Bounds on the magnetization of the two-orbital Kanamori model on the chain at n = 2

Spin-½ electrons move on an infinite one-dimensional lattice. Each site i also has a second orbital, labelled i′. The bonds are j–(j+1). Each site has two bonds.

  H = Σ_bonds [−t T_ij − t′ T_i′j′] + Σ_sites [(U/2) q_i² + (U₂/2) q_i′² + ε′ q_i′ + U′ q_i q_i′ − J_H(2 S_i·S_i′ + (1/2) q_i q_i′ − P_ii′)],

with T_ij = Σ_σ (c†_iσ c_jσ + h.c.), q_i = n_i − 1, S_i the spin at i and P_ij = c†_i↑ c†_i↓ c_j↓ c_j↑ + h.c. Here t = 1, t′ = 0.5, U = 6, U₂ = 6, ε′ = 2, U′ = 4.8 and J_H = 0.6. There are n = 2 electrons per site. Let m be twice the total Sᶻ per site, and e(m) the lowest energy per site at that m. How large can m be in a ground state, with and without a field term −b m?

Bounds are rounded outwards (lower ones down, upper ones up), the lines' intercepts down and trial values Φ up; a tiny safety margin can shift even round values. Percentages come from the printed numbers, and the percentage of saturation is rounded up.

Lower bounds come from Anderson's argument. In a symmetry-averaged state equivalent terms have equal means, so one cell of H − μ Σ (q_i + q_i′) − 2bSᶻ has the same mean as any cluster operator h with the same total coefficient for each type of term. That mean is at least the lowest level of h over all particle numbers. The coefficients are optimized on the sites 0 1, and then on 0 1 2, there with T_ij and S_i·S_j allowed on further pairs, in 0.9 s a point. Upper bounds are from matrix-product states of bond dimension up to 56. The gap between the two is given relative to the energy 0.247 that the lowest trial state gains over uncorrelated sites, filled at random so as to minimize just the on-site terms. These have energy −0.588.

At m = 1/2, with sites numbered from 1 as listed, the coefficients on two sites, at μ = 0 and b = 0.33, round to
  h = −T_12 − 0.5 T_1′2′ + 0.6(P_11′ + P_22′)/2 − 1.2(S_1·S_1′ + S_2·S_2′)/2 + 3(q_1² + q_2²)/2 + 3(q_1′² + q_2′²)/2 + 4.5(q_1 q_1′ + q_2 q_2′)/2 + 2(q_1′ + q_2′)/2 − 0.66(Sᶻ_1 + Sᶻ_2)/2 − 0.66(Sᶻ_1′ + Sᶻ_2′)/2.
With 0, 1, 2, … electrons the lowest levels are about 8.50, 3.58, −0.003, −1.42, −1.483, −0.15, 2.67, 7.08, 12.50. The proved minimum gives e ≥ −1.4826 + 0.33 × 0.5 ≥ −1.318.

At m = 3/2, the coefficients on two sites, at μ = 0 and b = 0.853, round to
  h = −T_12 − 0.5 T_1′2′ + 0.6(P_11′ + P_22′)/2 − 1.2(S_1·S_1′ + S_2·S_2′)/2 + 3(q_1² + q_2²)/2 + 3(q_1′² + q_2′²)/2 + 4.5(q_1 q_1′ + q_2 q_2′)/2 + 2(q_1′ + q_2′)/2 − 1.706(Sᶻ_1 + Sᶻ_2)/2 − 1.706(Sᶻ_1′ + Sᶻ_2′)/2.
The levels are about 8.50, 3.32, −0.003, −1.68, −2.006, −0.93, 2.15, 6.82, 12.50. The proved minimum gives e ≥ −2.0061 + 0.853 × 1.5 ≥ −0.727.

The table's other lower bounds, including all those on 3 sites, come from separate certificates that are not shown. Unless stated otherwise, what follows uses the better lower bound in each row. Full polarization is m = 2. Each certificate holds at every m, as a line of slope b below e(m).
m | lower bound, 2 sites | lower bound, 3 sites | upper bound | gap | the better bound's line
0 | −1.482 | −1.041 | −0.835 | 83% | −1.041
1/2 | −1.318 | −0.956 | −0.808 | 60% | −1.049 + 0.185m
2/3 | −1.263 | −0.924 | −0.789 | 55% | −1.068 + 0.216m
1 | −1.153 | −0.836 | −0.741 | 38% | −1.124 + 0.288m
4/3 | −0.869 | −0.734 | −0.644 | 36% | −1.601 + 0.65m
3/2 | −0.727 | −0.626 | −0.569 | 23% | −1.603 + 0.651m
The fully polarized state is a single product state, with e(2) = −0.3 exactly.

Without a field, no line may lie above a trial energy at the ground state's m. Here the state with m = 0 reaches −0.835, so m ≤ (−0.835 + 1.124)/0.288 ≤ 1.01. That is 51% of saturation at most. By convexity and spin reversal e(0) is the minimum, so full polarization costs at least −0.300 + 0.835 = 0.535 and at most −0.300 + 1.041 = 0.741 per site. To beat the state with m = 3/2, saturation needs b ≥ (−0.300 + 0.569)/0.5 ≥ 0.538.

In a field, m minimizes e − bm. A line a + sm and a trial value Φ of e − bm then require a + (s − b)m ≤ Φ.
  At b = 0.1 the state with m = 1/2 reaches −0.858, so m ≤ (−0.858 + 1.601)/(0.65 − 0.1) ≤ 1.36.
  At b = 0.3 the state with m = 4/3 reaches −1.044, so m ≥ (−1.044 + 1.041)/(0 − 0.3) ≥ 0.01 and m ≤ (−1.044 + 1.601)/(0.65 − 0.3) ≤ 1.60.
  At b = 0.4 the state with m = 4/3 reaches −1.177, so m ≥ (−1.177 + 1.049)/(0.185 − 0.4) ≥ 0.59 and m ≤ (−1.177 + 1.601)/(0.65 − 0.4) ≤ 1.70.
  At b = 0.5 the state with m = 3/2 reaches −1.319, so m ≥ (−1.319 + 1.124)/(0.288 − 0.5) ≥ 0.91 and m ≤ (−1.319 + 1.601)/(0.65 − 0.5) ≤ 1.88.

Convexity also brackets the field that holds a given m between chords (lower limits under 0.01 are left out):
  m = 1/2: b ≤ (−0.644 + 0.956)/(5/6) ≤ 0.38
  m = 2/3: b ≤ (−0.644 + 0.924)/(2/3) ≤ 0.42
  m = 1: b ≤ (−0.569 + 0.836)/0.5 ≤ 0.54
  m = 4/3: b ≥ (−0.734 + 0.808)/(5/6) ≥ 0.08 and b ≤ (−0.300 + 0.734)/(2/3) ≤ 0.66
  m = 3/2: b ≥ (−0.626 + 0.741)/0.5 ≥ 0.23 and b ≤ (−0.300 + 0.626)/0.5 ≤ 0.66